Weighted Anderson clusters for the spin-(1, 3/2) Heisenberg comb with biquadratic exchange

Each cell n ∈ ℤ has spins aₙ and bₙ of lengths 1 and 3/2 (ħ = 1), and

H = Σₙ [−aₙ·aₙ₊₁ + 1.5 aₙ·bₙ − 0.1 (aₙ·aₙ₊₁)² + 0.15 (aₙ·bₙ)²].

Bound the ground-state energy per cell, e, by sharing each coupling among its copies in a finite cluster, equally and then optimally.

Gaps come from the printed, rounded bounds.

If the translates of K add up to H, then e is at least K's lowest level. All bounds are verified and rounded outwards. On the consecutive sites a₁, b₁, a₂, equal shares give

K = −a₁·a₂ + (3/2) a₁·b₁ − (1/10) (a₁·a₂)² + (3/20) (a₁·b₁)².

For total spin ½, with a₁ + b₁ of length ½ or 3/2, the matrix is [[−859/240, √5/3], [√5/3, −47/60]]. The sectors of K begin at −3.7655 for total spin ½ (2 multiplets), −3.273 for 3/2 (3), −2.021 for 5/2 (2) and 1.4875 for 7/2 (1). So e ≥ −3.766.

On the consecutive sites a₁, b₁, a₂, b₂, a₃, b₃ (written a₁…b₃), equal shares give

K = −(1/2) (a₁·a₂ + a₂·a₃) + (1/2) (a₁·b₁ + a₂·b₂ + a₃·b₃) − (1/20) [(a₁·a₂)² + (a₂·a₃)²] + (1/20) [(a₁·b₁)² + (a₂·b₂)² + (a₃·b₃)²].

The lowest sectors of K begin at −3.374 for total spin ½ (39 multiplets), −3.5284 for 3/2 (63), −3.178 for 5/2 (66) and −2.689 for 7/2 (52). So e ≥ −3.529.

The lowest multiplet has ⟨a₁·b₁⟩ = −2.32, ⟨a₂·b₂⟩ = −2.20 and ⟨a₃·b₃⟩ = −2.32; ⟨(a₁·b₁)²⟩ = 5.62, ⟨(a₂·b₂)²⟩ = 5.24 and ⟨(a₃·b₃)²⟩ = 5.62. To first order, moving part of a positive coupling to a copy with a higher mean raises the level, though the joint optimum need not follow this for every copy. Optimizing and rounding gives

K = −0.5 a₁·a₂ − 0.5 a₂·a₃ + 0.37 a₁·b₁ + 0.76 a₂·b₂ + 0.37 a₃·b₃ − 0.05 (a₁·a₂)² − 0.05 (a₂·a₃)² + 0.03 (a₁·b₁)² + 0.09 (a₂·b₂)² + 0.03 (a₃·b₃)².

The lowest sectors of K begin at −3.388 for total spin ½, −3.521 for 3/2, −3.188 for 5/2 and −2.728 for 7/2. So e ≥ −3.521.

Matrix-product states of bond dimension χ give e ≤ −3.338 (χ = 2), −3.451 (χ = 4), −3.459 (χ = 8) and −3.460 (χ = 32 to 48). For 7 of the 11 clusters tried, picked by their results, the table has the lower bound with equal shares, that level's total spin, and the bound with optimized shares. A gap is the distance to −3.460 as a fraction of that bound's depth below the infinite-temperature energy of 29/120.

cluster | spins | states | equal shares | total spin | gap | optimized | gap | time
a₁b₁a₂ | 3 | 36 | −3.766 | ½ | 8.3% | −3.766 | 8.3% | 0.02 s
a₁…b₂ | 4 | 144 | −3.584 | 1 | 3.3% | −3.584 | 3.3% | 0.02 s
b₁…b₃ | 5 | 576 | −3.584 | degenerate | 3.3% | −3.584 | 3.3% | 0.02 s
a₁…b₃ | 6 | 1728 | −3.529 | 3/2 | 1.9% | −3.521 | 1.6% | 0.2 s
b₁…b₄ | 7 | 6912 | −3.529 | degenerate | 1.9% | −3.521 | 1.6% | 0.6 s
a₁…b₄ | 8 | 20736 | −3.508 | 2 | 1.3% | −3.497 | 1.0% | 5 s
b₁…a₅ | 8 | 20736 | −3.576 | degenerate | 3.1% | −3.521 | 1.6% | 3 s

So −3.497 ≤ e ≤ −3.460. The lower bound comes from the row a₁…b₄, whose shares are listed below. On a₁…b₃ optimizing gains 0.008. With the rest kept equal, reweighting aₙ·aₙ₊₁ alone recovers under 0.1% of the unrounded gain; aₙ·bₙ alone, 98%; (aₙ·aₙ₊₁)² alone, under 0.1%; (aₙ·bₙ)² alone, 93% (separate gains need not add up).

On a₁…b₄, the rounded shares below, listed from left to right, prove e ≥ −3.497. At the optimum, some state of the lowest level gives all copies of a term one mean. The means are uncertified.

term | copies' means at equal shares | new shares | common mean at the optimum | trial state
aₙ·aₙ₊₁ | 0.82, 0.82, 0.82 | −0.29, −0.42, −0.29 | 0.813 | 0.775
aₙ·bₙ | −2.34, −2.21, −2.21, −2.34 | 0.21, 0.53, 0.54, 0.22 | −2.267 | −2.268
(aₙ·aₙ₊₁)² | 1.02, 1.02, 1.02 | −0.02, −0.05, −0.03 | 1.019 | 1.028
(aₙ·bₙ)² | 5.68, 5.29, 5.29, 5.68 | 0.01, 0.06, 0.06, 0.02 | 5.461 | 5.464

Periodic rings have the uncertified energies per cell −3.5033 for 3 cells (below [−3.497, −3.460]) and −3.4778 for 4 (inside).

With coupling J on (aₙ·bₙ)², the cluster a₁…b₃ has these rounded best shares. The upper bounds use χ ≤ 16.

J | equal-share bound | shares of aₙ·aₙ₊₁ | aₙ·bₙ | (aₙ·aₙ₊₁)² | (aₙ·bₙ)² | e ≥ | e ≤
0.075 | −3.946 | −0.5, −0.5 | 0.35, 0.8, 0.35 | −0.05, −0.05 | 0, 0.075, 0 | −3.937 | −3.876
0.225 | −3.123 | −0.5, −0.5 | 0.38, 0.74, 0.38 | −0.05, −0.05 | 0.05, 0.125, 0.05 | −3.118 | −3.057
0.3 | −2.731 | −0.5, −0.5 | 0.38, 0.74, 0.38 | −0.05, −0.05 | 0.07, 0.16, 0.07 | −2.728 | −2.672
0.45 | −2.008 | −0.5, −0.5 | 0.38, 0.74, 0.38 | −0.05, −0.05 | 0.11, 0.23, 0.11 | −2.006 | −1.969